Bounds on the magnetization curve of the spin-1/2 Heisenberg antiferromagnet on the bilayer Shastry–Sutherland lattice, J = (1, 1, 1)

Spins 1/2 sit on the infinite bilayer Shastry–Sutherland lattice. Its 2D cell has eight sites (A1 to A8), and A2(0,1) is A2 shifted by (0,1) cells. Each cell's 24 bonds form three symmetry classes:
class 1, J₁ = 1: A1–A2, A1–A2(0,1), A1–A3, A1–A3(−1,0), A2–A4, A2–A4(−1,0), A3–A4, A3–A4(0,1), A5–A6, A5–A6(1,0), A5–A8, A5–A8(0,−1), A6–A7, A6–A7(0,−1), A7–A8, A7–A8(−1,0) (in a layer, making separate nets)
class 2, J₂ = 1: A1–A4(−1,1), A2–A3, A5–A7(1,−1), A6–A8 (in a layer, making dimers)
class 3, J₃ = 1: A1–A7, A2–A6, A3–A8, A4–A5 (rungs, making dimers)
H = Σ J Sᵢ·Sⱼ − h Σ Sᶻᵢ counts each bond once, with ħ = 1. Bound the ground-state energy per site e at every h ≥ 0, and the field h* at which all spins become polarized.

Decimal bounds and ranges are rounded outwards (lower ends down, upper ends up). Gaps come from the rounded bounds.

Let c₁, c₂, c₃ be the mean of ⟨S·S⟩ over each class, and m that of ⟨Sᶻ⟩. Then e = 2c₁ + (1/2)c₂ + (1/2)c₃ − hm. A piece with total spin T has Tᶻ ≤ T, so any rising line under its levels, plotted against T, is an operator inequality in Tᶻ. Averaged over the piece's symmetry copies, it holds for these means in any state. S₁, S₂, … are a piece's spins as listed, and a sum of spins shares its letter with its quantum number.

The bond A1–A2 has levels −3/4, 1/4 at T = 0, 1, so c₁ ≥ max[−3/4, 2m − 3/4].
The bond A1–A4(−1,1) likewise gives c₂ ≥ max[−3/4, 2m − 3/4].
The bond A1–A7 likewise gives c₃ ≥ max[−3/4, 2m − 3/4].
(a) On the triangle {A1, A2, A3}, T = S₁+S₂+S₃ gives S₁·S₂ + S₁·S₃ + S₂·S₃ = (1/2)T(T+1) − 9/8. Its lowest level for each T is −3/4, 3/4 at T = 1/2, 3/2, and Tᶻ averages to 3m. So
  2c₁ + c₂ ≥ max[−3/4, (9/2)m − 3/2].
(b) On the 5-site piece {A1, A7, A2(0,1), A2, A3}, K = S₄+S₅, L = S₂+S₃+K and T = S₁+L give 2S₁·L + S₄·S₅ = T(T+1) − L(L+1) + (1/2)K(K+1) − 3/2. Its lowest level for each T is −11/4, −11/4, 9/4 at T = 1/2, 3/2, 5/2, and Tᶻ averages to 5m. So
  6c₁ + c₂ + 2c₃ ≥ max[−11/4, 25m − 41/4].

Minimizing e under these, with c₁ ≤ 1/4, c₂ ≤ 1/4, c₃ ≤ 1/4 and |m| ≤ 1/2, gives a broken line:
h | optimal c₁, c₂, c₃ | optimal m | e ≥
0 to 9/8 | −7/24, −1/6, −5/12 | 1/6 | −7/8 − (1/6)h
9/8 to 21/4 | −47/132, 13/132, −47/132 | 13/66 | −37/44 − (13/66)h
above 21/4 | 1/4, 1/4, 1/4 | 1/2 | 3/4 − (1/2)h
As e is concave in h, and its slope is at least −1/2, only the corners need proof, each by a positive combination of the inequalities:
  h = 0: e = (1/4)(2c₁ + c₂) + (1/4)(6c₁ + c₂ + 2c₃) ≥ −3/16 − 11/16 = −7/8
  h = 9/8: e = (1/8)(4c₁ + 2c₂ − 9m) + (1/4)(6c₁ + c₂ + 2c₃) ≥ −3/8 − 11/16 = −17/16
  h = 21/4: e = (c₁ − 2m) + (1/2)(c₃ − 2m) + (1/4)(4c₁ + 2c₂ − 9m) ≥ −3/4 − 3/8 − 3/4 = −15/8

Trial states give upper bounds. In the cone state the spins have azimuth 0° at A1, 180° at A2, 180° at A3, 0° at A4, 180° at A5, 0° at A6, 180° at A7, 0° at A8 in every cell, and one polar angle θ. So e ≤ −(1/2) sin²θ + (3/4) cos²θ − (1/2)h cos θ, which is least at cos θ = (1/5)h, up to 1.
State 1 has A1, A4, A6 and A8 down and the rest up: c₁ = −1/4, c₂ = 1/4, c₃ = −1/4 and m = 0, so e ≤ −1/2.
State 2 has all spins up: c₁ = 1/4, c₂ = 1/4, c₃ = 1/4 and m = 1/2, so e ≤ 3/4 − (1/2)h.

The pieces are added one at a time below. Gaps are relative to 0.500, the size of the trial energy at h = 0. The last column is what the inequalities allow once e is at most the trial energy, before that is rounded.
h | e ≥ from bonds | with (a) | with (b) | e ≤ | gap | m over its saturated value
0 | −2.250 | −1.250 | −0.875 | −0.500 (state 1) | 75% | ≤ 0.53
1 | −2.250 | −1.250 | −1.042 | −0.550 (cone) | 98% | ≤ 0.63
2 | −2.250 | −1.375 | −1.235 | −0.700 (cone) | 107% | ≤ 0.73
3 | −2.250 | −1.500 | −1.432 | −0.950 (cone) | 96% | 0.05 to 0.83
4 | −2.250 | −1.667 | −1.629 | −1.300 (cone) | 66% | 0.21 to 0.92
5 | −2.250 | −1.834 | −1.826 | −1.750 (state 2) | 15% | 0.35 to 1.00

Above h = 21/4 the lower bound equals the polarized state's energy, so h* ≤ 21/4. The cone is lower than that state up to h = 5. So 5.000 ≤ h* ≤ 5.250.